Traces of powers of H for a compass model in a field on a square

Each site has a spin ½ with Pauli matrices X, Y, Z, and a string is a product of these. From symmetries and four moments of the spectrum, bound the lowest eigenvalue E₀ of
  (a) H = −2Z₁Z₂ − 2X₁X₄ − 2X₂X₃ − 2Z₃Z₄ − Y₁ − Y₂ − Y₃ − Y₄
  (b) H = −3X₁X₂ − 3Z₁Z₄ − 3Z₂Z₃ − 3X₃X₄ − Y₁ − Y₂ − Y₃ − Y₄

Bounds are rounded outwards (lower ones down, upper ones up). Percentages come from the rounded numbers as printed.

(a) Let τ be the trace divided by 16, which picks out the constant term. Then τ(H) = 0 and τ(H²) = 4 + 4 + 4 + 4 + 1 + 1 + 1 + 1 = 20. The commuting pairs give
  2(−2Z₁Z₂)(−2Z₃Z₄) = 8Z₁Z₂Z₃Z₄
  2(−2Z₁Z₂)(−Y₃) = 4Z₁Z₂Y₃
  2(−2Z₁Z₂)(−Y₄) = 4Z₁Z₂Y₄
  2(−2X₁X₄)(−2X₂X₃) = 8X₁X₂X₃X₄
  2(−2X₁X₄)(−Y₂) = 4X₁Y₂X₄
  2(−2X₁X₄)(−Y₃) = 4X₁Y₃X₄
  2(−2X₂X₃)(−Y₁) = 4Y₁X₂X₃
  2(−2X₂X₃)(−Y₄) = 4X₂X₃Y₄
  2(−2Z₃Z₄)(−Y₁) = 4Y₁Z₃Z₄
  2(−2Z₃Z₄)(−Y₂) = 4Y₂Z₃Z₄
  2(−Y₁)(−Y₂) = 2Y₁Y₂
  2(−Y₁)(−Y₃) = 2Y₁Y₃
  2(−Y₁)(−Y₄) = 2Y₁Y₄
  2(−Y₂)(−Y₃) = 2Y₂Y₃
  2(−Y₂)(−Y₄) = 2Y₂Y₄
  2(−Y₃)(−Y₄) = 2Y₃Y₄
so H² = 20 + 8Z₁Z₂Z₃Z₄ + 4Z₁Z₂Y₃ + 4Z₁Z₂Y₄ + 8X₁X₂X₃X₄ + 4X₁Y₂X₄ + 4X₁Y₃X₄ + 4Y₁X₂X₃ + 4X₂X₃Y₄ + 4Y₁Z₃Z₄ + 4Y₂Z₃Z₄ + 2Y₁Y₂ + 2Y₁Y₃ + 2Y₁Y₄ + 2Y₂Y₃ + 2Y₂Y₄ + 2Y₃Y₄. Pairing equal strings, τ(H³) = 0 and τ(H⁴) = 20² + 8² + 4² + 4² + 8² + 4² + 4² + 4² + 4² + 4² + 4² + 2² + 2² + 2² + 2² + 2² + 2² = 680.

By Samuelson's inequality, a value taken by a fraction w of a list is within √(variance·(1/w − 1)) of its mean. With w = 1/16, E₀ ≥ −√(20·15) = −10√3 ≥ −17.3206.

The string Z₁X₂Z₃X₄ anticommutes with every term, so −E₀ is a level of equal multiplicity, and E₀² fills at least 1/8 of the spectrum of H². For H², the variance is τ(H⁴) − τ(H²)². Here the mean is 20 and the variance is 680 − 400 = 280. So E₀² ≤ 20 + √(280·7) = 20 + 14√10, and E₀ ≥ −8.017.

The best mixed state proportional to (H − b)² has as its energy the lower root of τ(H²)x² − τ(H³)x − τ(H²)². From 20x² − 400 = 0, E₀ ≤ −2√5 ≤ −4.4721. To do better, start from the state with Y₁ = Y₂ = Y₃ = Y₄ = 1. With c = cos θ and s = sin θ, U = exp(iθG/2) has U†PU = cP + i·sPG if P anticommutes with G. Apply U in turn for
  G = Z₂X₃, c₁ = 21/29, s₁ = 20/29
  G = X₁Z₄, c₂ = 21/29, s₂ = 20/29
  G = Z₃X₄, c₃ = 15/17, s₃ = −8/17
  G = X₁Z₂, c₄ = 4/5, s₄ = −3/5
Only products of the fixed strings have nonzero means in the starting state, so ⟨Z₁Z₂⟩ = −c₂s₄ = 63/145, ⟨X₁X₄⟩ = s₂ = 20/29, ⟨X₂X₃⟩ = s₁c₃c₄ + s₂s₃s₄ = 336/493, ⟨Z₃Z₄⟩ = −c₂s₃ = 168/493, ⟨Y₁⟩ = c₂c₄ = 84/145, ⟨Y₂⟩ = c₁c₄ = 84/145, ⟨Y₃⟩ = c₁c₃ = 315/493, ⟨Y₄⟩ = c₂c₃ = 315/493. This gives ⟨H⟩ = −2·(63/145) − 2·(20/29) − 2·(336/493) − 2·(168/493) − 84/145 − 84/145 − 315/493 − 315/493 = −572/85 ≤ −6.7294.

Hence −8.017 ≤ E₀ ≤ −6.7294, a gap of 19% of the trial energy's depth below the spectrum's mean (at 0). Numerically (uncertified) E₀ ≈ −6.9282, so the lower bound has 85% of the slack.

(b) Here τ(H²) = 9 + 9 + 9 + 9 + 1 + 1 + 1 + 1 = 40. The commuting pairs give
  2(−3X₁X₂)(−3X₃X₄) = 18X₁X₂X₃X₄
  2(−3X₁X₂)(−Y₃) = 6X₁X₂Y₃
  2(−3X₁X₂)(−Y₄) = 6X₁X₂Y₄
  2(−3Z₁Z₄)(−3Z₂Z₃) = 18Z₁Z₂Z₃Z₄
  2(−3Z₁Z₄)(−Y₂) = 6Z₁Y₂Z₄
  2(−3Z₁Z₄)(−Y₃) = 6Z₁Y₃Z₄
  2(−3Z₂Z₃)(−Y₁) = 6Y₁Z₂Z₃
  2(−3Z₂Z₃)(−Y₄) = 6Z₂Z₃Y₄
  2(−3X₃X₄)(−Y₁) = 6Y₁X₃X₄
  2(−3X₃X₄)(−Y₂) = 6Y₂X₃X₄
  2(−Y₁)(−Y₂) = 2Y₁Y₂
  2(−Y₁)(−Y₃) = 2Y₁Y₃
  2(−Y₁)(−Y₄) = 2Y₁Y₄
  2(−Y₂)(−Y₃) = 2Y₂Y₃
  2(−Y₂)(−Y₄) = 2Y₂Y₄
  2(−Y₃)(−Y₄) = 2Y₃Y₄
so H² = 40 + 18X₁X₂X₃X₄ + 6X₁X₂Y₃ + 6X₁X₂Y₄ + 18Z₁Z₂Z₃Z₄ + 6Z₁Y₂Z₄ + 6Z₁Y₃Z₄ + 6Y₁Z₂Z₃ + 6Z₂Z₃Y₄ + 6Y₁X₃X₄ + 6Y₂X₃X₄ + 2Y₁Y₂ + 2Y₁Y₃ + 2Y₁Y₄ + 2Y₂Y₃ + 2Y₂Y₄ + 2Y₃Y₄. Pairing equal strings, τ(H³) = 0 and τ(H⁴) = 40² + 18² + 6² + 6² + 18² + 6² + 6² + 6² + 6² + 6² + 6² + 2² + 2² + 2² + 2² + 2² + 2² = 2560.

With w = 1/16, E₀ ≥ −√(40·15) = −10√6 ≥ −24.4949.

The string Z₁X₂Z₃X₄ anticommutes with every term, so E₀² fills at least 1/8 of the spectrum of H². Here the mean is 40 and the variance is 2560 − 1600 = 960. So E₀² ≤ 40 + √(960·7) = 40 + 8√105, and E₀ ≥ −11.0443.

From 40x² − 1600 = 0, E₀ ≤ −2√10 ≤ −6.3245. To do better, start from the state with Y₁ = Y₂ = Y₃ = Y₄ = 1. Apply U in turn for
  G = Z₂X₃, c₁ = 3/5, s₁ = −4/5
  G = X₁Z₄, c₂ = 3/5, s₂ = −4/5
  G = Z₃X₄, c₃ = 15/17, s₃ = 8/17
  G = X₁Z₂, c₄ = 21/29, s₄ = 20/29
Then ⟨X₁X₂⟩ = c₁s₄ = 12/29, ⟨Z₁Z₄⟩ = −s₂c₃c₄ − s₁s₃s₄ = 380/493, ⟨Z₂Z₃⟩ = −s₁ = 4/5, ⟨X₃X₄⟩ = c₁s₃ = 24/85, ⟨Y₁⟩ = c₂c₄ = 63/145, ⟨Y₂⟩ = c₁c₄ = 63/145, ⟨Y₃⟩ = c₁c₃ = 9/17, ⟨Y₄⟩ = c₂c₃ = 9/17. This gives ⟨H⟩ = −3·(12/29) − 3·(380/493) − 3·(4/5) − 3·(24/85) − 63/145 − 63/145 − 9/17 − 9/17 ≤ −8.7286.

Hence −11.0443 ≤ E₀ ≤ −8.7286, a gap of 27% of the trial energy's depth below the spectrum's mean (at 0). Numerically E₀ ≈ −9.3808, so the lower bound has 72% of the slack.